Moment bounds for ions of spin 1/2 and 1 joined by two ligands at 80°

The cluster has seven orbitals and 11 electrons, with model parameters in eV:
- ion A: orbital d₁ at ε = 0; U = 5
- ligands L and M: orbitals x and y at ε = −6; U = 3, J = 0.6
- ion B: orbitals d₁ and d₂ at ε = −3.4; U = 5, J = 0.8
Each atom has Σ εᵢnᵢ + U Σ nᵢ↑nᵢ↓, plus Kanamori's (U − 5J/2)nᵢnⱼ − 2J Sᵢ·Sⱼ + J(c†ᵢ↑c†ᵢ↓cⱼ↓cⱼ↑ + h.c.) for each pair of its orbitals. The hopping −t Σσ (c†ᵢσ cⱼσ + h.c.) has t = 0.96 for A(d₁)–L(x) and A(d₁)–M(x); t = −0.96 for B(d₁)–L(x) and B(d₁)–M(x); t = 1.15 for A(d₁)–L(y), B(d₁)–L(y), A(d₁)–M(y) and B(d₁)–M(y); t = −0.1 for A(d₁)–B(d₁).

E(S) is this finite model's lowest energy with total spin S, measured from −28.2 eV, the rounded minimum without hopping. Do high-degree operators on single atoms or bilinears between atoms give the better lower bound?

Bounds are rounded outwards (lower ones down, upper ones up). Gaps and percentages come from the printed numbers, and those marked ≤ are rounded up.

Writing n(s) for n electrons with spin s, the interacting atoms have these lowest energies at and near their fillings:
- A: 0(0) at 0; 1(1/2) at 0; 2(0) at 5
- L and M: 2(0) at −9.6; 2(1) at −10.8; 3(1/2) at −12; 4(0) at −12
- B: 1(1/2) at −3.4; 2(0) at −2.6; 2(1) at −4.2; 3(1/2) at 0.8

Without hopping, a lowest state has 1(1/2) on A, 4(0) on L, 4(0) on M and 2(1) on B, at −12 − 12 − 4.2. With it, numerical eigenvectors give E(1/2) ≤ −1.57742 and E(3/2) ≤ −1.53929. For certified lower bounds we minimize ⟨H⟩ over symmetric moments that make ⟨X†Y⟩ positive semidefinite for X and Y in one list for the whole cluster, in a state annihilated by Σnᵢ − 11, by the total Sᶻ − S and S⁺, and by operators that lead to an impossible sector. The list always has 1, c, c† and the bilinears within each atom.

One route adds the bilinears between atoms, which gives the D, Q and G conditions. The other makes each interacting atom's density matrix positive, and adds the spin-½ parts of its cubic operators c†cc and quintic ones c†c†ccc, with adjoints, in which just one orbital, a hopping one, appears an odd number of times. For example, with L's orbitals numbered in order, the commutator of c₁↑ with that atom's energy is −6c₁↑ + 3n₁↓c₁↑ + 1.2n₂↑c₁↑ + 1.8n₂↓c₁↑ − 0.6S⁻₂c₁↓ + 0.6c†₁↓c₂↓c₂↑. Spin dressing adds Sᶻc↑ + S⁻c↓, with an ion's spin and another atom's hopping electron.

constraints | moments for each S | seconds | E(1/2) ≥ | E(3/2) ≥ | gap/|E(1/2)|
atomic density matrices | 179, 179 | 0.3 | −2.141 | −1.5468 | 36%
those + cubic | 433, 433 | 1.1 | −1.719 | −1.53939 | 9.0%
those + cubic + quintic | 937, 937 | 6.0 | −1.705 | −1.53936 | 8.1%
DQG | 595, 595 | 1.9 | −1.57745 | −1.53930 | ≤0.01%
DQG + atomic density matrices | 607, 607 | 4.0 | −1.57745 | −1.53930 | ≤0.01%
both routes | 1271, 1271 | 24 | −1.57743 | −1.53930 | ≤0.01%
both + spin dressing | 1621, 1621 | 45 | −1.57743 | −1.53930 | ≤0.01%

For the doublet, which hopping takes down to −1.58 eV, DQG ends within 0.03 meV, while the atomic route leaves 127.58 meV. The trial states put the quartet 38.13 meV above the doublet, and the table proves at least 38.12 meV. These are some uncertified optimal moments for S = 1/2, each rounded on its own, where a hop is Σσ (c†c + h.c.).

mean of | first row | with cubic | DQG | last row | trial state, symmetrized
electrons in A(d₁) | 1.000 | 1.054 | 1.117 | 1.117 | 1.117
electrons in L(x) | 1.974 | 1.947 | 1.962 | 1.962 | 1.962
electrons in L(y) | 1.840 | 1.903 | 1.919 | 1.919 | 1.919
electrons in B(d₁) | 1.000 | 1.064 | 1.120 | 1.120 | 1.120
electrons in B(d₂) | 1.371 | 1.182 | 1.000 | 1.000 | 1.000
spin squared on A | 0.750 | 0.704 | 0.657 | 0.657 | 0.657
spin squared on B | 1.537 | 1.672 | 1.843 | 1.843 | 1.843
hop A(d₁)–L(x) | 0.131 | 0.295 | 0.238 | 0.238 | 0.238
hop A(d₁)–L(y) | 0.732 | 0.466 | 0.407 | 0.407 | 0.407
hop A(d₁)–B(d₁) | −1.345 | −0.305 | −0.289 | −0.289 | −0.289
hop L(x)–B(d₁) | −0.128 | −0.285 | −0.236 | −0.236 | −0.236
spin product of A and B | −0.663 | −0.723 | −0.819 | −0.819 | −0.819

Scaling every hopping changes the comparison as follows, leaving out S = 3/2 (within 1 meV throughout).

S | factor | E(S) ≤ | with cubic | gap | DQG | gap
1/2 | 0.25 | −0.11161 | −0.11259 | 0.88% | −0.11162 | ≤0.01%
1/2 | 0.5 | −0.43390 | −0.4467 | 2.9% | −0.43391 | ≤0.01%
1/2 | 2 | −5.81744 | −6.062 | 4.2% | −5.81759 | ≤0.01%
1/2 | 4 | −17.80138 | −17.906 | 0.59% | −17.80144 | ≤0.01%